Bounds from the relative motion of a pair: 4 bosons in a 2D trap at coupling 5

In the 2D continuum and in oscillator units, 4 bosons have H = Σ (pᵢ² + rᵢ²)/2 + Σ 5/rᵢⱼ, with six pairs. Bound the lowest energy E.

Final and intermediate bounds are rounded outwards (lower ones down, upper ones up), with their coefficients rounded in the safe direction. Gaps come from the printed bounds.

1. Hall and Post's identity. Σ pᵢ² = ((Σ pᵢ)² + Σ (pᵢ − pⱼ)²)/4, and the same holds for positions. So H is the centre of mass, at 1, plus 1/2 of a sum over pairs of h = −∇² + r²/4 + 10/r.

2. The pair. If φu > 0 and Q = r(h − ε)(φu)/φ ≥ 0, then h ≥ ε at that angular momentum, by Barta's inequality. The polynomial u is the series solution of Q = 0, cut off and rounded down.
ε = 5.8, φ = exp(−0.075r²): Q = −ru″ − (1 − 0.3r²)u′ + (10 − 5.5r + 0.2275r³)u.
Then u = 1 + 10r gives Q ≥ 94.5r − 52r² + 0.227r³ + 2.27r⁴ ≥ r(r − 2.731)²(12.625 + 2.27r), term by term.
ε = 6.09, φ = exp(−0.16r²): Q = −ru″ − (1 − 0.64r²)u′ + (10 − 5.45r + 0.1476r³)u.
Then u = 1 + 10r + 23.6r² gives Q ≥ 0.15r + 187.9r² − 98.27r³ + 1.476r⁴ + 3.483r⁵ ≥ r²(r − 2.93)²(21.88 + 3.483r), term by term.
ε = 6.22, φ = exp(−0.2r²): Q = −ru″ − (1 − 0.8r²)u′ + (10 − 5.42r + 0.09r³)u.
Then u = 1 + 10r + 23r² + 20r³ gives Q ≥ 2.58r + 3.8r² + 112r³ − 59.5r⁴ + 2.07r⁵ + 1.8r⁶ ≥ r³(r − 2.96)²(12.72 + 1.8r), term by term.
ε = 6.34, φ = exp(−0.23r²): Q = −ru″ − (1 − 0.92r²)u′ + (10 − 5.42r + 0.0384r³)u.
Then u = 1 + 10r + 23.6r² + 21.2r³ + 7.97r⁴ gives Q ≥ 0.18r + 0.2r² + 0.0304r³ + 23.69r⁴ − 12.97r⁵ + 0.8140r⁶ + 0.3060r⁷ ≥ r⁴(r − 2.98)²(2.637 + 0.3060r), term by term.
The first polynomial gives E ≥ 1 + 3·5.8 = 18.4, and the last E ≥ 1 + 3·6.34 = 20.02.

3. A trial state. With all 4 in exp(−r²/2), the relative motion has the oscillator energy 3, half of it kinetic, and Σ⟨1/rᵢⱼ⟩ = 6·√(π/2) ≤ 7.5199.

4. The upper bound. Stretching only the relative coordinates by t gives ⟨H⟩ ≤ 1 + 3/(2t²) + 3t²/2 + 37.600/t. At t = 2.35, E ≤ 25.56.

Result: 20.02 ≤ E ≤ 25.56. Relative to the trial energy's rise above the free level, 25.56 − 4 = 21.56, the gaps are 33.2% (first polynomial) and 25.7% (last polynomial). The pair's numerical solution, which guided each ε, would raise 20.02 to 20.15 (uncertified).

Second case. 4 bosons have H = Σ (pᵢ² + rᵢ²)/2 + Σ 15/(2rᵢⱼ), with six pairs.

1. Hall and Post's identity. Σ pᵢ² = ((Σ pᵢ)² + Σ (pᵢ − pⱼ)²)/4, and the same holds for positions. So H is the centre of mass, at 1, plus 1/2 of a sum over pairs of h = −∇² + r²/4 + 15/r.

2. The pair.
ε = 7.5, φ = exp(−0.075r²): Q = −ru″ − (1 − 0.3r²)u′ + (15 − 7.2r + 0.2275r³)u.
Then u = 1 + 15r gives Q ≥ 217.8r − 103.5r² + 0.2275r³ + 3.412r⁴ ≥ r(r − 3.16)²(21.79 + 3.412r), term by term.
ε = 7.7, φ = exp(−0.13r²): Q = −ru″ − (1 − 0.52r²)u′ + (15 − 7.18r + 0.1824r³)u.
Then u = 1 + 15r + 54.4r² gives Q ≥ 0.22r + 716.1r² − 333.9r³ + 2.736r⁴ + 9.922r⁵ ≥ r²(r − 3.259)²(67.407 + 9.922r), term by term.
ε = 7.97, φ = exp(−0.2r²): Q = −ru″ − (1 − 0.8r²)u′ + (15 − 7.17r + 0.09r³)u.
Then u = 1 + 15r + 54.4r² + 80.0r³ + 56.0r⁴ gives Q ≥ 0.23r + 0.45r² + 1.082r³ + 459.7r⁴ − 217.5r⁵ + 7.2r⁶ + 5.04r⁷ ≥ r⁴(r − 3.35)²(40.96 + 5.04r), term by term.
ε = 8.078, φ = exp(−0.24r²): Q = −ru″ − (1 − 0.96r²)u′ + (15 − 7.118r + 0.0196r³)u.
Then u = 1 + 15r + 54.4r² + 80.4r³ + 57.7r⁴ + 21.0r⁵ + 3.52r⁶ gives Q ≥ 0.282r + 0.03r² + 0.0484r³ + 0.0588r⁴ + 0.2056r⁵ + 5.697r⁶ − 3.650r⁷ + 0.4116r⁸ + 0.06899r⁹ ≥ r⁶(r − 2.66)²(0.7786 + 0.06899r), term by term.
The first polynomial gives E ≥ 1 + 3·7.5 = 23.5, and the last E ≥ 1 + 3·8.078 ≥ 25.23.

3. A trial state. As in the last case.

4. The upper bound. Stretching only the relative coordinates by t gives ⟨H⟩ ≤ 1 + 3/(2t²) + 3t²/2 + 56.400/t. At t = 2.7, E ≤ 33.03.

Result: 25.23 ≤ E ≤ 33.03. Relative to the trial energy's rise above the free level, 33.03 − 4 = 29.03, the gaps are 32.8% (first polynomial) and 26.9% (last polynomial). The pair's numerical solution would raise 25.23 to 25.30 (uncertified).

Third case. 4 bosons have H = Σ (pᵢ² + rᵢ²)/2 + Σ 10/rᵢⱼ, with six pairs.

1. Hall and Post's identity. Σ pᵢ² = ((Σ pᵢ)² + Σ (pᵢ − pⱼ)²)/4, and the same holds for positions. So H is the centre of mass, at 1, plus 1/2 of a sum over pairs of h = −∇² + r²/4 + 20/r.

2. The pair.
ε = 8.9, φ = exp(−0.05r²): Q = −ru″ − (1 − 0.2r²)u′ + (20 − 8.7r + 0.24r³)u.
Then u = 1 + 20r gives Q ≥ 391r − 170r² + 0.24r³ + 4.8r⁴ ≥ r(r − 3.42)²(33.07 + 4.8r), term by term.
ε = 9.2, φ = exp(−0.13r²): Q = −ru″ − (1 − 0.52r²)u′ + (20 − 8.68r + 0.1824r³)u.
Then u = 1 + 20r + 97r² + 190r³ gives Q ≥ 3.32r + 66.8r² + 3050r³ − 1350r⁴ + 17.6r⁵ + 34.6r⁶ ≥ r³(r − 3.441)²(255.71 + 34.6r), term by term.
ε = 9.42, φ = exp(−0.175r²): Q = −ru″ − (1 − 0.7r²)u′ + (20 − 8.72r + 0.1275r³)u.
Then u = 1 + 20r + 97.8r² + 199r³ + 204r⁴ gives Q ≥ 0.08r + 4.6r² + 0.2315r³ + 2765r⁴ − 1196r⁵ + 25.37r⁶ + 26.01r⁷ ≥ r⁴(r − 3.604)²(212.85 + 26.01r), term by term.
ε = 9.59, φ = exp(−0.225r²): Q = −ru″ − (1 − 0.9r²)u′ + (20 − 8.69r + 0.0475r³)u.
Then u = 1 + 20r + 97.82r² + 200.0r³ + 207.8r⁴ + 118.3r⁵ + 36.47r⁶ gives Q ≥ 0.03r + 0.6r² + 1.2677r³ + 1.45r⁴ + 0.02445r⁵ + 243.22r⁶ − 110.12r⁷ + 5.6192r⁸ + 1.7323r⁹ ≥ r⁶(r − 3.648)²(18.258 + 1.7323r), term by term.
The first polynomial gives E ≥ 1 + 3·8.9 = 27.7, and the last E ≥ 1 + 3·9.59 = 29.77.

3. A trial state. As in the last case.

4. The upper bound. Stretching only the relative coordinates by t gives ⟨H⟩ ≤ 1 + 3/(2t²) + 3t²/2 + 75.199/t. At t = 2.9, E ≤ 39.73.

Result: 29.77 ≤ E ≤ 39.73. Relative to the trial energy's rise above the free level, 39.73 − 4 = 35.73, the gaps are 33.7% (first polynomial) and 27.9% (last polynomial). The pair's numerical solution would raise 29.77 to 29.90 (uncertified).